From DG towards DQG, one inequality at a time: singlet AsH₂⁺ with H1–As–H2 at 150°, (6e, 6o)

The model geometry, chosen for the singlet, is C2v, with these bond lengths in Å: each As–H 1.53. Angle: H1–As–H2 91°. From there the angle H1–As–H2 is set to 150°. H is the Coulomb Hamiltonian of 6 electrons in the 6 natural orbitals of a ¹A₁ CASSCF/def2-TZVP solution, with 14 inner orbitals (7 a₁, 1 a₂, 3 b₁, 3 b₂) kept full. This finite model is defined by its integrals in double precision, and its lower bounds say nothing about the continuum.

Orbitals (C2v labels; main atomic weights):
1 (a₁): σ(As–H); As 4s 59%, H 1s 33%
2 (b₂): σ(As–H); As 4p 50%, H 1s 47%
3 (a₁): on As; As 4p 70%, As 4s 23%
4 (b₁): As 4pπ
5 (a₁): σ*(As–H); H 1s 55%, As 4p 21%
6 (b₂): σ*(As–H); H 1s 51%, As 4p 47%

The determinant Φ with occupations |222000⟩ lies at −2234.9341 hartree. E is H's lowest singlet eigenvalue, in millihartree (mEh) from there, and −E will be called the correlation energy. Starting from the DG lower bound, how much does each short violated inequality of type Q buy?

Energy bounds are rounded outwards (lower ones down, upper ones up). The gaps and percentages that follow come from the printed numbers.

⟨H⟩ is linear in the one- and two-electron density matrices (the moments), so its minimum under conditions that every state obeys is a lower bound, here certified in interval arithmetic. The minimizing moments are called the optimum. With annihilators a, occupations n = a†a and their total N, ⟨B†B⟩ ≥ 0 for any linear combination B of monomials aa (D), a†a† (Q) or a†a (G). The moments are spin-invariant, and obey the sum rules ⟨X(N − 6)⟩ = ⟨XS_z⟩ = 0 for X = 1 or a†a.

Full CI (56 ¹A₁ functions) gives a state Ψ with the leading weights |222000⟩ 0.902, |220200⟩ 0.054, |202020⟩ 0.0092, |211011⟩ 0.0070, |112011⟩ 0.0068, |121020⟩ 0.0061 and occupations 1.972, 1.961, 1.867, 0.118, 0.060, 0.022. Ψ proves E ≤ −66.42 and is numerically exact, so a lower bound's gap to that is its own slack. DG gives E ≥ −80.08, a gap of 21% of the correlation energy, and DQG gives E ≥ −72.41 (9.0%, in 0.1 s). Each step below finds a few monomials that expose a violation in the last optimum, imposes the condition on all their combinations (a small block of its matrix), and minimizes again. Progress is given as a share of the way from DG to DQG. Moments are uncertified, and those of the DG optimum include the occupations 1.960, 1.958, 1.816, 0.160, 0.076, 0.029.

Step 1. The optimum violates Q on orbitals 1 [σ(As–H)], 3 [on As] and 4 [As 4pπ]. Take B₁ = a†₄↑a†₄↓, B₂ = a†₃↑a†₃↓ and B₃ = a†₁↑a†₁↓.
rounded mean of | Ψ | DG
B₁†B₁ = (1−n₄↑)(1−n₄↓) = 1 − n₄↑ − n₄↓ + n₄↑n₄↓ | 0.941 | 0.919
B₂†B₂ = (1−n₃↑)(1−n₃↓) = 1 − n₃↑ − n₃↓ + n₃↑n₃↓ | 0.058 | 0.082
B₃†B₃ = (1−n₁↑)(1−n₁↓) = 1 − n₁↑ − n₁↓ + n₁↑n₁↓ | 0.006 | 0.013
B₁†B₂ = a₄↓a₄↑a†₃↑a†₃↓ = a†₃↑a†₃↓a₄↓a₄↑ | −0.227 | −0.244
B₁†B₃ = a₄↓a₄↑a†₁↑a†₁↓ = a†₁↑a†₁↓a₄↓a₄↑ | −0.025 | −0.092
B₂†B₃ = a₃↓a₃↑a†₁↑a†₁↓ = a†₁↑a†₁↓a₃↓a₃↑ | 0.009 | −0.001
For B = B₁ + 2B₂ + 3B₃, the last column gives ⟨B†B⟩ = 0.919 + 4×0.082 + 9×0.013 − 4×0.244 − 6×0.092 − 12×0.001 = −0.176, against 0.277 in Ψ. Then E ≥ −79.58, up by 0.50, and 6.5% of the way.

Step 2. The optimum violates Q on orbitals 2 [σ(As–H)], 3 [on As] and 4 [As 4pπ]. Take B₁ = a†₄↑a†₄↓, B₂ = a†₃↑a†₃↓ and B₃ = a†₂↑a†₂↓.
rounded mean of | Ψ | after step 1
B₁†B₁ = (1−n₄↑)(1−n₄↓) = 1 − n₄↑ − n₄↓ + n₄↑n₄↓ | 0.941 | 0.926
B₂†B₂ = (1−n₃↑)(1−n₃↓) = 1 − n₃↑ − n₃↓ + n₃↑n₃↓ | 0.058 | 0.077
B₃†B₃ = (1−n₂↑)(1−n₂↓) = 1 − n₂↑ − n₂↓ + n₂↑n₂↓ | 0.012 | 0.018
B₁†B₂ = a₄↓a₄↑a†₃↑a†₃↓ = a†₃↑a†₃↓a₄↓a₄↑ | −0.227 | −0.231
B₁†B₃ = a₄↓a₄↑a†₂↑a†₂↓ = a†₂↑a†₂↓a₄↓a₄↑ | −0.004 | −0.073
B₂†B₃ = a₃↓a₃↑a†₂↑a†₂↓ = a†₂↑a†₂↓a₃↓a₃↑ | 0.006 | −0.006
For B = B₁ + 3B₂ + 3B₃, the last column gives ⟨B†B⟩ = 0.926 + 9×0.077 + 9×0.018 − 6×0.231 − 6×0.073 − 18×0.006 = −0.151, against 0.293 in Ψ. Then E ≥ −79.53, up by 0.05, and 7.2% of the way.

Step 3. The optimum violates Q on orbitals 1 [σ(As–H)] and 5 [σ*(As–H)]. For B = a†₁↑a†₅↓, B†B = (1−n₁↑)(1−n₅↓) = 1 − n₁↑ − n₅↓ + n₁↑n₅↓ has the mean 0.0046 in Ψ, but −0.0018 in that optimum. Then E ≥ −79.46, up by 0.07, and 8.1% of the way.

Step 4. The optimum violates Q on orbitals 1, 2 [σ(As–H)] and 5, 6 [σ*(As–H)]. Take B₁ = a†₁↑a†₆↑ and B₂ = a†₂↑a†₅↑.
rounded mean of | Ψ | after step 3
B₁†B₁ = (1−n₁↑)(1−n₆↑) = 1 − n₁↑ − n₆↑ + n₁↑n₆↑ | 0.0117 | 0.0138
B₂†B₂ = (1−n₂↑)(1−n₅↑) = 1 − n₂↑ − n₅↑ + n₂↑n₅↑ | 0.0055 | −0.0002
B₁†B₂ = a₆↑a₁↑a†₂↑a†₅↑ = a†₂↑a†₅↑a₆↑a₁↑ | −0.0070 | −0.0052
The last column's −0.0002 for B₂ is already impossible, and the cross term makes it worse. For B = B₁ + 2B₂, ⟨B†B⟩ = 0.0138 − 4×0.0002 − 4×0.0052 = −0.0078, against 0.0057 in Ψ. Then E ≥ −79.17, up by 0.29, and 12% of the way.

Step 5. The optimum violates Q on orbitals 1, 2 [σ(As–H)] and 5, 6 [σ*(As–H)]. Take B₁ = a†₂↑a†₆↓ and B₂ = a†₁↑a†₅↓.
rounded mean of | Ψ | after step 4
B₁†B₁ = (1−n₂↑)(1−n₆↓) = 1 − n₂↑ − n₆↓ + n₂↑n₆↓ | 0.0133 | 0.0092
B₂†B₂ = (1−n₁↑)(1−n₅↓) = 1 − n₁↑ − n₅↓ + n₁↑n₅↓ | 0.0046 | 0.0000
B₁†B₂ = a₆↓a₂↑a†₁↑a†₅↓ = a†₁↑a†₅↓a₆↓a₂↑ | −0.0057 | −0.0051
In the last column B₂ has a mean square of about zero, which by Cauchy–Schwarz leaves no room for such a cross term. For B = B₁ + 2B₂, ⟨B†B⟩ = 0.0092 + 4×0.0000 − 4×0.0051 = −0.0112, against 0.0089 in Ψ. Then E ≥ −78.81, up by 0.36, and 17% of the way.

Step 6. The optimum violates Q on orbitals 2 [σ(As–H)], 3 [on As] and 5, 6 [σ*(As–H)]. Take B₁ = a†₅↑a†₆↓ and B₂ = a†₂↑a†₃↓.
rounded mean of | Ψ | after step 5
B₁†B₁ = (1−n₅↑)(1−n₆↓) = 1 − n₅↑ − n₆↓ + n₅↑n₆↓ | 0.9662 | 0.9584
B₂†B₂ = (1−n₂↑)(1−n₃↓) = 1 − n₂↑ − n₃↓ + n₂↑n₃↓ | 0.0044 | 0.0009
B₁†B₂ = a₆↓a₅↑a†₂↑a†₃↓ = a†₂↑a†₃↓a₆↓a₅↑ | 0.0462 | 0.0563
In the last column the cross term's size exceeds the Cauchy–Schwarz limit √(0.9584×0.0009) = 0.0294. For B = B₁ − 12B₂, ⟨B†B⟩ = 0.9584 + 144×0.0009 − 24×0.0563 = −0.2632, against 0.4910 in Ψ. Then E ≥ −78.78, up by 0.03, and 17% of the way.

Step 7. The optimum violates Q on orbitals 1 [σ(As–H)], 3 [on As] and 4 [As 4pπ]. Take B₁ = a†₃↑a†₄↑ and B₂ = a†₁↑a†₄↑.
rounded mean of | Ψ | after step 6
B₁†B₁ = (1−n₃↑)(1−n₄↑) = 1 − n₃↑ − n₄↑ + n₃↑n₄↑ | 0.0093 | 0.0121
B₂†B₂ = (1−n₁↑)(1−n₄↑) = 1 − n₁↑ − n₄↑ + n₁↑n₄↑ | 0.0112 | 0.0044
B₁†B₂ = −(1 − n₄↑)a†₁↑a₃↑ | −0.0094 | −0.0095
In the last column the cross term's size exceeds the Cauchy–Schwarz limit √(0.0121×0.0044) = 0.0073. For B = B₁ + B₂, ⟨B†B⟩ = 0.0121 + 0.0044 − 2×0.0095 = −0.0025, against 0.0017 in Ψ. Then E ≥ −78.61, up by 0.17, and 19% of the way.

Step 8. The optimum violates Q on orbitals 1, 2 [σ(As–H)] and 5 [σ*(As–H)]. Take B₁ = a†₅↑a†₅↓, B₂ = a†₂↑a†₂↓ and B₃ = a†₁↑a†₁↓.
rounded mean of | Ψ | after step 7
B₁†B₁ = (1−n₅↑)(1−n₅↓) = 1 − n₅↑ − n₅↓ + n₅↑n₅↓ | 0.9627 | 0.9583
B₂†B₂ = (1−n₂↑)(1−n₂↓) = 1 − n₂↑ − n₂↓ + n₂↑n₂↓ | 0.0125 | 0.0190
B₃†B₃ = (1−n₁↑)(1−n₁↓) = 1 − n₁↑ − n₁↓ + n₁↑n₁↓ | 0.0058 | 0.0121
B₁†B₂ = a₅↓a₅↑a†₂↑a†₂↓ = a†₂↑a†₂↓a₅↓a₅↑ | −0.0975 | −0.1107
B₁†B₃ = a₅↓a₅↑a†₁↑a†₁↓ = a†₁↑a†₁↓a₅↓a₅↑ | −0.0665 | −0.0899
B₂†B₃ = a₂↓a₂↑a†₁↑a†₁↓ = a†₁↑a†₁↓a₂↓a₂↑ | 0.0078 | 0.0024
For B = B₁ + 4B₂ + 5B₃, the last column gives ⟨B†B⟩ = 0.9583 + 16×0.0190 + 25×0.0121 − 8×0.1107 − 10×0.0899 + 40×0.0024 = −0.1238, against 0.1747 in Ψ. Then E ≥ −78.58, up by 0.03, and 20% of the way.

Step 9. The optimum violates Q on orbitals 2 [σ(As–H)], 3 [on As] and 5, 6 [σ*(As–H)]. Take B₁ = a†₅↑a†₆↓, B₂ = a†₅↓a†₆↑ and B₃ = a†₂↑a†₃↓.
rounded mean of | Ψ | after step 8
B₁†B₁ = (1−n₅↑)(1−n₆↓) = 1 − n₅↑ − n₆↓ + n₅↑n₆↓ | 0.9662 | 0.9586
B₂†B₂ = (1−n₅↓)(1−n₆↑) = 1 − n₅↓ − n₆↑ + n₅↓n₆↑ | 0.9662 | 0.9586
B₃†B₃ = (1−n₂↑)(1−n₃↓) = 1 − n₂↑ − n₃↓ + n₂↑n₃↓ | 0.0044 | 0.0033
B₁†B₂ = a₆↓a₅↑a†₅↓a†₆↑ = a†₅↓a†₆↑a₆↓a₅↑ | −0.0066 | −0.0046
B₁†B₃ = a₆↓a₅↑a†₂↑a†₃↓ = a†₂↑a†₃↓a₆↓a₅↑ | 0.0462 | 0.0566
B₂†B₃ = a₆↑a₅↓a†₂↑a†₃↓ = a†₂↑a†₃↓a₆↑a₅↓ | −0.0313 | −0.0328
For B = B₁ − B₂ − 19B₃, the last column gives ⟨B†B⟩ = 0.9586 + 0.9586 + 361×0.0033 + 2×0.0046 − 38×0.0566 − 38×0.0328 = −0.2795, against 0.5890 in Ψ. Then E ≥ −78.57, up by 0.01, and 20% of the way.

Step 10. The optimum violates Q on orbitals 1, 2 [σ(As–H)], 3 [on As] and 5, 6 [σ*(As–H)]. Take B₁ = a†₁↑a†₆↑, B₂ = a†₂↑a†₃↑ and B₃ = a†₂↑a†₅↑.
rounded mean of | Ψ | after step 9
B₁†B₁ = (1−n₁↑)(1−n₆↑) = 1 − n₁↑ − n₆↑ + n₁↑n₆↑ | 0.01172 | 0.01156
B₂†B₂ = (1−n₂↑)(1−n₃↑) = 1 − n₂↑ − n₃↑ + n₂↑n₃↑ | 0.00143 | 0.00390
B₃†B₃ = (1−n₂↑)(1−n₅↑) = 1 − n₂↑ − n₅↑ + n₂↑n₅↑ | 0.00551 | 0.00209
B₁†B₂ = a₆↑a₁↑a†₂↑a†₃↑ = a†₂↑a†₃↑a₆↑a₁↑ | −0.00017 | −0.00092
B₁†B₃ = a₆↑a₁↑a†₂↑a†₅↑ = a†₂↑a†₅↑a₆↑a₁↑ | −0.00704 | −0.00492
B₂†B₃ = −(1 − n₂↑)a†₅↑a₃↑ | 0.00002 | −0.00124
For B = B₁ + B₂ + 2B₃, the last column gives ⟨B†B⟩ = 0.01156 + 0.00390 + 4×0.00209 − 2×0.00092 − 4×0.00492 − 4×0.00124 = −0.00266, against 0.00677 in Ψ. Then E ≥ −78.50, up by 0.07, and 21% of the way.

Some later steps, taken in the same way:
step | type | the block's lowest eigenvalue | E ≥ | of the way | gap over −E
15 | Q | −0.000073 | −78.35 | 23% | 18%
16 | Q | −0.000031 | −78.35 | 23% | 18%

At step 10, withdrawing the block of step 1, 2, 3, 4, 5, 6, 7, 8, 9 or 10 would cost 0.57, 0.17, under 0.01, under 0.01, 0.47, under 0.01, 0.17, 0.05, 0.01 or 0.07 mEh. After step 16 the search finds nothing more to add. After step 16, the whole matrix still has an eigenvalue of −0.036 in Q.